Four estimates tested against bounds for the quantum Blume–Capel model on an open chain of three sites

The bonds ⟨ij⟩ are 1–2, 2–3. For spins 1, H = Σ J SᵢᶻSⱼᶻ + Σ D (Sᵢᶻ)² − Σ h Sᵢˣ. On which side of the lowest eigenvalue E₀ do the usual estimates from three moments of a state φ fall?
  (a) J = −1; D = 3; h = 1; φ is built from a configuration of lowest energy
  (b) J = −2; D = 3; h = 1; φ is spread over all configurations

Bounds are rounded outwards (lower ones down, upper ones up), while estimates and Ritz values are rounded to the nearest. Percentages come from the rounded numbers as printed.

(a) To avoid roots, write each coefficient as ψ times √2 for every site with Sᶻ = 0. No off-diagonal element is positive, so by Perron–Frobenius some ground state is nonnegative and has every symmetry. Up to the site permutation (1 3), and flipping all spins, the amplitudes (with their weights) are ψ₁ on ↑↑↑ (2), ψ₂ on ↑↑0 (8), ψ₃ on ↑↑↓ (4), ψ₄ on ↑0↑ (4), ψ₅ on ↑00 (16), ψ₆ on ↑0↓ (4), ψ₇ on ↑↓↑ (2), ψ₈ on ↑↓0 (8), ψ₉ on 0↑0 (8), ψ₁₀ on 000 (8). The weight w counts the configurations that share an amplitude, times 2 for each site with Sᶻ = 0. H is symmetric for the squared norm Σ wψ², and ⟨H⟩ = Σ wψ(Hψ)/Σ wψ². On the amplitudes, H acts as
  (Hψ)₁ = 7ψ₁ − 2ψ₂ − ψ₄
  (Hψ)₂ = −(1/2)ψ₁ + 5ψ₂ − (1/2)ψ₃ − ψ₅ − ψ₉
  (Hψ)₃ = −ψ₂ + 9ψ₃ − ψ₆ − ψ₈
  (Hψ)₄ = −(1/2)ψ₁ + 6ψ₄ − 2ψ₅ − (1/2)ψ₇
  (Hψ)₅ = −(1/2)ψ₂ − (1/2)ψ₄ + 3ψ₅ − (1/2)ψ₆ − (1/2)ψ₈ − ψ₁₀
  (Hψ)₆ = −ψ₃ − 2ψ₅ + 6ψ₆
  (Hψ)₇ = −ψ₄ + 11ψ₇ − 2ψ₈
  (Hψ)₈ = −(1/2)ψ₃ − ψ₅ − (1/2)ψ₇ + 7ψ₈ − ψ₉
  (Hψ)₉ = −ψ₂ − ψ₈ + 3ψ₉ − ψ₁₀
  (Hψ)₁₀ = −2ψ₅ − ψ₉

φ = (0, 0, 0, 0, 0, 0, 0, 0, 0, 1) has Hφ = (0, 0, 0, 0, −1, 0, 0, 0, −1, 0) and H²φ = (0, 2, 0, 2, −3, 2, 0, 2, −3, 3). Its means of H, H² and H³ are 0/8, 24/8, 72/8, so its energy is η = 0, with variance σ² = 3 and third central moment κ = 9. In the span of φ and Hφ, the Ritz values are η + y ± √(y² + σ²) with y = κ/(2σ²), here 3/2 ± √(9/4 + 3) ≈ −0.791, 3.791, and φ's squared overlap with the lower state is p = [1 + y/√(y² + σ²)]/2 ≈ 0.827.

For any positive ψ, the lowest level is a weighted average of the entry-by-entry ratios Hψ/ψ, as the overlap of ψ with that nonnegative ground state shows. So the least ratio is a lower bound (Barta), while ⟨H⟩ is an upper bound. ψ = (3, 7, 2, 6, 18, 6, 2, 5, 18, 58) gives Hψ = (1, −7/2, 0, −5/2, −16, −2, 6, −3, −16, −54), with ratios of about 0.33, −0.5, 0, −0.42, −0.89, −0.33, 3, −0.6, −0.89, −0.93. The least gives E₀ ≥ −27/29 ≥ −0.9311, and ⟨H⟩ = (6 − 196 − 60 − 4608 − 48 + 24 − 120 − 2304 − 25056)/(18 + 392 + 16 + 144 + 5184 + 144 + 8 + 200 + 2592 + 26912) ≤ −0.9087.

Hence −0.9311 ≤ E₀ ≤ −0.9087, a gap of 2.5% of the trial energy's depth below the best unsymmetrized configuration (at 0). Numerically (uncertified) E₀ ≈ −0.9105, so the lower bound has 92% of the slack.

Set against that enclosure, the estimates from φ (with the Ritz values and p unrounded) are
  Weinstein, η − σ: −1.732, below E₀
  Temple, η − σ²/(β − η) with the upper Ritz value for β: −0.791, above E₀
  Davidson, which multiplies the lower Ritz value's gain on η by 2 − p: −0.928, undecided
  connected moments, η − σ⁴/κ: −1.000, below E₀
Temple's formula has returned the lower Ritz value, an upper bound: it needs a β that is at most the second level.

(b) Now
  (Hψ)₁ = 5ψ₁ − 2ψ₂ − ψ₄
  (Hψ)₂ = −(1/2)ψ₁ + 4ψ₂ − (1/2)ψ₃ − ψ₅ − ψ₉
  (Hψ)₃ = −ψ₂ + 9ψ₃ − ψ₆ − ψ₈
  (Hψ)₄ = −(1/2)ψ₁ + 6ψ₄ − 2ψ₅ − (1/2)ψ₇
  (Hψ)₅ = −(1/2)ψ₂ − (1/2)ψ₄ + 3ψ₅ − (1/2)ψ₆ − (1/2)ψ₈ − ψ₁₀
  (Hψ)₆ = −ψ₃ − 2ψ₅ + 6ψ₆
  (Hψ)₇ = −ψ₄ + 13ψ₇ − 2ψ₈
  (Hψ)₈ = −(1/2)ψ₃ − ψ₅ − (1/2)ψ₇ + 8ψ₈ − ψ₉
  (Hψ)₉ = −ψ₂ − ψ₈ + 3ψ₉ − ψ₁₀
  (Hψ)₁₀ = −2ψ₅ − ψ₉

φ = (1, 1, 1, 1, 1, 1, 1, 1, 1, 1) has Hφ = (2, 1, 6, 3, 0, 3, 10, 5, 0, −3) and H²φ = (5, 0, 45, 12, −3, 12, 117, 32, −3, 0). Its means of H, H² and H³ are 96/64, 704/64, 5008/64, so η = 3/2, with σ² = 35/4 and κ = 71/2. The Ritz values are 247/70 ± √(5041/1225 + 35/4) ≈ −0.058, 7.115, and p ≈ 0.783.

ψ = (4, 7, 2, 5, 15, 5, 1, 4, 15, 48) gives Hψ = (1, −5, 2, −5/2, −27/2, −2, 0, 1/2, −14, −45), with ratios of about 0.25, −0.71, 1, −0.5, −0.9, −0.4, 0, 0.125, −0.93, −0.94. The least gives E₀ ≥ −15/16 = −0.9375, and ⟨H⟩ = (8 − 280 + 16 − 50 − 3240 − 40 + 16 − 1680 − 17280)/(32 + 392 + 16 + 100 + 3600 + 100 + 2 + 128 + 1800 + 18432) ≤ −0.9157.

Hence −0.9375 ≤ E₀ ≤ −0.9157, a gap of 2.4% of the trial energy's depth below the best unsymmetrized configuration (at 0). Numerically E₀ ≈ −0.9180, so the lower bound has 89% of the slack.

Set against that enclosure, the estimates from φ (with the Ritz values and p unrounded) are
  Weinstein: −1.458, below E₀
  Temple: −0.058, above E₀
  Davidson: −0.397, above E₀
  connected moments: −0.657, above E₀